Order of two Bloch levels at k = (1/2, 1/2, 0) in a body-centred tetragonal lattice with space group I4mm

A particle in the infinite continuum has H = −∇² + V, with

V = 0.4 C₁ − C₂
C₁ = cos x sin z + cos y sin z
C₂ = cos x cos y sin 2z

The coordinates are the phases bᵢ·r of the conventional cell's reciprocal basis, so ∇² = ∂x² + ∂y² + 1.5∂z², with energies in units of ħ²b₁²/2m. Reciprocal vectors G = (h, j, l) have integer entries with h + j + l even, and |G|² = h² + j² + 1.5l².

At Bloch vector k = (1/2, 1/2, 0), sector A is odd under (x, y, z) → (−x, −y, z) and (−y, −x, z). Sector B is even under (−y, −x, z) and (y, x, z). Bound their lowest levels, E_A and E_B, and Δ = E_B − E_A.

Bounds are rounded outwards (lower ones down, upper ones up). Percentages and bounds on Δ come from the printed numbers.

Term by term V ≥ −(0.4×2 + 1×1) = −1.8, and subdividing the cell proves V ≥ v = −1.61.

Sector A has symmetrized waves of kinetic energy 0.5, 2.5, 4, …, of which 18 are needed.

function | kinetic energy t | mean square
f₁ = sin(x/2 + y/2) | 0.5 | 1/2
f₂ = sin(3x/2 − y/2) − sin(x/2 − 3y/2) | 2.5 | 1
f₃ = sin(3x/2 + y/2) sin z + sin(x/2 + 3y/2) sin z | 4 | 1/2
f₄ = sin(3x/2 + y/2) cos z + sin(x/2 + 3y/2) cos z | 4 | 1/2
f₅ = sin(3x/2 + 3y/2) | 4.5 | 1/2
f₆ = sin(5x/2 + y/2) + sin(x/2 + 5y/2) | 6.5 | 1
f₇ = sin(x/2 + y/2) sin 2z | 6.5 | 1/4
f₈ = sin(x/2 + y/2) cos 2z | 6.5 | 1/4
f₉ = sin(5x/2 − y/2) cos z − sin(x/2 − 5y/2) cos z | 8 | 1/2
f₁₀ = sin(3x/2 − y/2) sin 2z − sin(x/2 − 3y/2) sin 2z | 8.5 | 1/2
f₁₁ = sin(3x/2 − y/2) cos 2z − sin(x/2 − 3y/2) cos 2z | 8.5 | 1/2
f₁₂ = sin(5x/2 + 3y/2) cos z + sin(3x/2 + 5y/2) cos z | 10 | 1/2
f₁₃ = sin(3x/2 + 3y/2) sin 2z | 10.5 | 1/4
f₁₄ = sin(3x/2 + 3y/2) cos 2z | 10.5 | 1/4
f₁₅ = sin(5x/2 + y/2) cos 2z + sin(x/2 + 5y/2) cos 2z | 12.5 | 1/2
f₁₆ = sin(3x/2 + y/2) cos 3z + sin(x/2 + 3y/2) cos 3z | 16 | 1/2
f₁₇ = sin(5x/2 − y/2) cos 3z − sin(x/2 − 5y/2) cos 3z | 20 | 1/2
f₁₈ = sin(5x/2 + 3y/2) cos 3z + sin(3x/2 + 5y/2) cos 3z | 22 | 1/2

C₁f₁ = (1/2) f₃
C₂f₁ = −(1/4) f₇ + (1/4) f₁₀ + (1/4) f₁₃
Vf₁ = 0.2 f₃ + 0.25 f₇ − 0.25 f₁₀ − 0.25 f₁₃
C₁f₃ = (1/2) f₁ + (1/4) f₂ + (1/2) f₅ + (1/4) f₆ − (1/2) f₈ − (1/4) f₁₁ − (1/2) f₁₄ − (1/4) f₁₅
C₂f₃ = (1/8) f₄ + (1/8) f₉ + (1/8) f₁₂ − (1/8) f₁₆ − (1/8) f₁₇ − (1/8) f₁₈
Vf₃ = 0.2 f₁ + 0.1 f₂ − 0.125 f₄ + 0.2 f₅ + 0.1 f₆ − 0.2 f₈ − 0.125 f₉ − 0.1 f₁₁ − 0.125 f₁₂ − 0.2 f₁₄ − 0.1 f₁₅ + 0.125 f₁₆ + 0.125 f₁₇ + 0.125 f₁₈

So f₁ has energy θ = 0.5, and squared couplings (after normalization) w₃ = 0.2² = 0.04, w₇ = 0.25²/2 = 0.03125, w₁₀ = 0.25² = 0.0625 and w₁₃ = 0.25²/2 = 0.03125. Orthogonal to f₁ and f₃, H ≥ t + v ≥ 2.5 − 1.61 = 0.89. So E = 0.4678 is a lower bound if the Schur complement of H − E on f₁ and f₃ is nonnegative. Each other function lowers that by at most the product of its couplings over t + v − E, which leaves 1/2 × [[a, b], [b, c]], with
a = 0.0322 − 0.03125/4.4222 − 0.0625/6.4222 − 0.03125/8.4222 ≥ 0.01169
c = 3.5322 − 0.02/0.4222 − 0.015625/1.9222 − 0.04/2.4222 − 0.04/4.4222 − 0.015625/5.9222 − 0.01/6.4222 − 0.015625/7.9222 − 0.02/8.4222 − 0.01/10.4222 − 0.015625/13.9222 − 0.015625/17.9222 − 0.015625/19.9222 ≥ 3.43886
b = 0.2
As a > 0 and ac ≥ b², E_A ≥ 0.4678. From above, f₁ + u f₃ has energy (0.5 + 0.4 u + 4 u²)/(1 + u²), and u = −0.057 gives E_A ≤ 0.4887.

Sector B starts at t = 0.5, 2, 2, …, of which 15 are needed.

function | t | mean square
g₁ = cos(x/2 + y/2) | 0.5 | 1/2
g₂ = cos(x/2 − y/2) cos z | 2 | 1/4
g₃ = cos(x/2 − y/2) sin z | 2 | 1/4
g₄ = cos(3x/2 − y/2) + cos(x/2 − 3y/2) | 2.5 | 1
g₅ = cos(3x/2 + y/2) cos z + cos(x/2 + 3y/2) cos z | 4 | 1/2
g₆ = cos(3x/2 + y/2) sin z + cos(x/2 + 3y/2) sin z | 4 | 1/2
g₇ = cos(3x/2 − 3y/2) cos z | 6 | 1/4
g₈ = cos(x/2 + y/2) cos 2z | 6.5 | 1/4
g₉ = cos(x/2 + y/2) sin 2z | 6.5 | 1/4
g₁₀ = cos(3x/2 − y/2) cos 2z + cos(x/2 − 3y/2) cos 2z | 8.5 | 1/2
g₁₁ = cos(3x/2 − y/2) sin 2z + cos(x/2 − 3y/2) sin 2z | 8.5 | 1/2
g₁₂ = cos(3x/2 + 3y/2) sin 2z | 10.5 | 1/4
g₁₃ = cos(x/2 − y/2) cos 3z | 14 | 1/4
g₁₄ = cos(3x/2 + y/2) cos 3z + cos(x/2 + 3y/2) cos 3z | 16 | 1/2
g₁₅ = cos(3x/2 − 3y/2) cos 3z | 18 | 1/4

C₁g₁ = g₃ + (1/2) g₆
C₂g₁ = (1/4) g₉ + (1/4) g₁₁ + (1/4) g₁₂
Vg₁ = 0.4 g₃ + 0.2 g₆ − 0.25 g₉ − 0.25 g₁₁ − 0.25 g₁₂
C₁g₃ = (1/2) g₁ + (1/4) g₄ − (1/2) g₈ − (1/4) g₁₀
C₂g₃ = (1/8) g₂ + (1/8) g₅ + (1/8) g₇ − (1/8) g₁₃ − (1/8) g₁₄ − (1/8) g₁₅
Vg₃ = 0.2 g₁ − 0.125 g₂ + 0.1 g₄ − 0.125 g₅ − 0.125 g₇ − 0.2 g₈ − 0.1 g₁₀ + 0.125 g₁₃ + 0.125 g₁₄ + 0.125 g₁₅

Here θ = 0.5, and w₃ = 0.4²/2 = 0.08, w₆ = 0.2² = 0.04, w₉ = 0.25²/2 = 0.03125, w₁₁ = 0.25² = 0.0625 and w₁₂ = 0.25²/2 = 0.03125. Keeping g₁ and g₃, with E = 0.366 below 2 − 1.61:
a = 0.134 − 0.04/2.024 − 0.03125/4.524 − 0.0625/6.524 − 0.03125/8.524 ≥ 0.094
c = 0.817 − 0.0078125/0.024 − 0.02/0.524 − 0.015625/2.024 − 0.0078125/4.024 − 0.02/4.524 − 0.01/6.524 − 0.0078125/12.024 − 0.015625/14.024 − 0.0078125/16.024 ≥ 0.4354
b = 0.2
As a > 0 and ac ≥ b², E_B ≥ 0.366. From above, g₁ + u g₃ has energy (0.5 + 0.4 u + u²)/(1 + 0.5 u²), and u = −0.26 gives E_B ≤ 0.449.

So far −0.1227 ≤ Δ ≤ −0.0188, which already puts B lower. Now let P project on a sector's n functions of least kinetic energy, listed above or not. Ritz's upper bound ignores the rest. Schur's lower bound keeps the couplings to them, but lowers V to −1.61 among them. Aronszajn's lowers W = V + 1.61 ≥ 0 to WP(PWP)⁻¹PW, and also bounds the second level, which Temple's inequality needs.

sector | n | Ritz (upper) | Schur | Aronszajn | Temple | (upper − best lower)/splitting | time
A | 1 | 0.500 | 0.458 | 0.459 | 0.076 | 75% | 4 ms
A | 4 | 0.489 | 0.467 | 0.468 | 0.424 | 38% | 4 ms
A | 10 | 0.484 | 0.469 | 0.470 | 0.435 | 26% | 4 ms
A | 23 | 0.472427 | 0.472398 | 0.472398 | 0.472138 | 0.053% | 6 ms
A | 54 | 0.4724062 | 0.4723998 | 0.4723998 | 0.4723222 | 0.012% | 10 ms
A | 126 | 0.47240019 | 0.47240018 | 0.47240018 | 0.47240012 | 1.8×10⁻⁵% | 32 ms
B | 1 | 0.50 | 0.14 | 0.17 | no bound | 602% | 4 ms
B | 3 | 0.449 | 0.403 | 0.405 | 0.059 | 80% | 4 ms
B | 7 | 0.436 | 0.412 | 0.413 | 0.337 | 42% | 4 ms
B | 17 | 0.4211 | 0.4170 | 0.4170 | 0.3951 | 7.5% | 5 ms
B | 38 | 0.417687 | 0.417611 | 0.417612 | 0.416724 | 0.14% | 8 ms
B | 88 | 0.41761806 | 0.41761722 | 0.41761722 | 0.41759891 | 0.0015% | 20 ms

Hence −0.05478297 ≤ Δ ≤ −0.05478212, and B is lower. Among all the levels at this k (uncertified), E_A is band 2 and E_B is band 1.

First-order perturbation theory gives Δ = 0, missing the splitting. Second order gives 0.5 − 0.04/3.5 − 0.03125/6 − 0.0625/8 − 0.03125/10 ≈ 0.4724256 for A, which is provably too high, by about 0.046% of |Δ|. For B it gives 0.5 − 0.08/1.5 − 0.04/3.5 − 0.03125/6 − 0.0625/8 − 0.03125/10 ≈ 0.4190923, which is provably too high, by about 2.7% of |Δ|.

Against E_B ≈ 0.41762, at n = 7 the Ritz value, 0.43550, is 0.01788 too high and the Schur bound, 0.41294, is 0.00468 too low. The omitted part of the state has mean kinetic energy 7.9 and mean potential −0.1 (uncertified), where the bound assumes −1.61. Giving every omitted function the least of their kinetic energies, 6, makes the Schur bound 0.40069, which multiplies its error by 3.6. Using the floor −1.8 instead makes the Schur bound 0.41216, which multiplies its error by 1.2.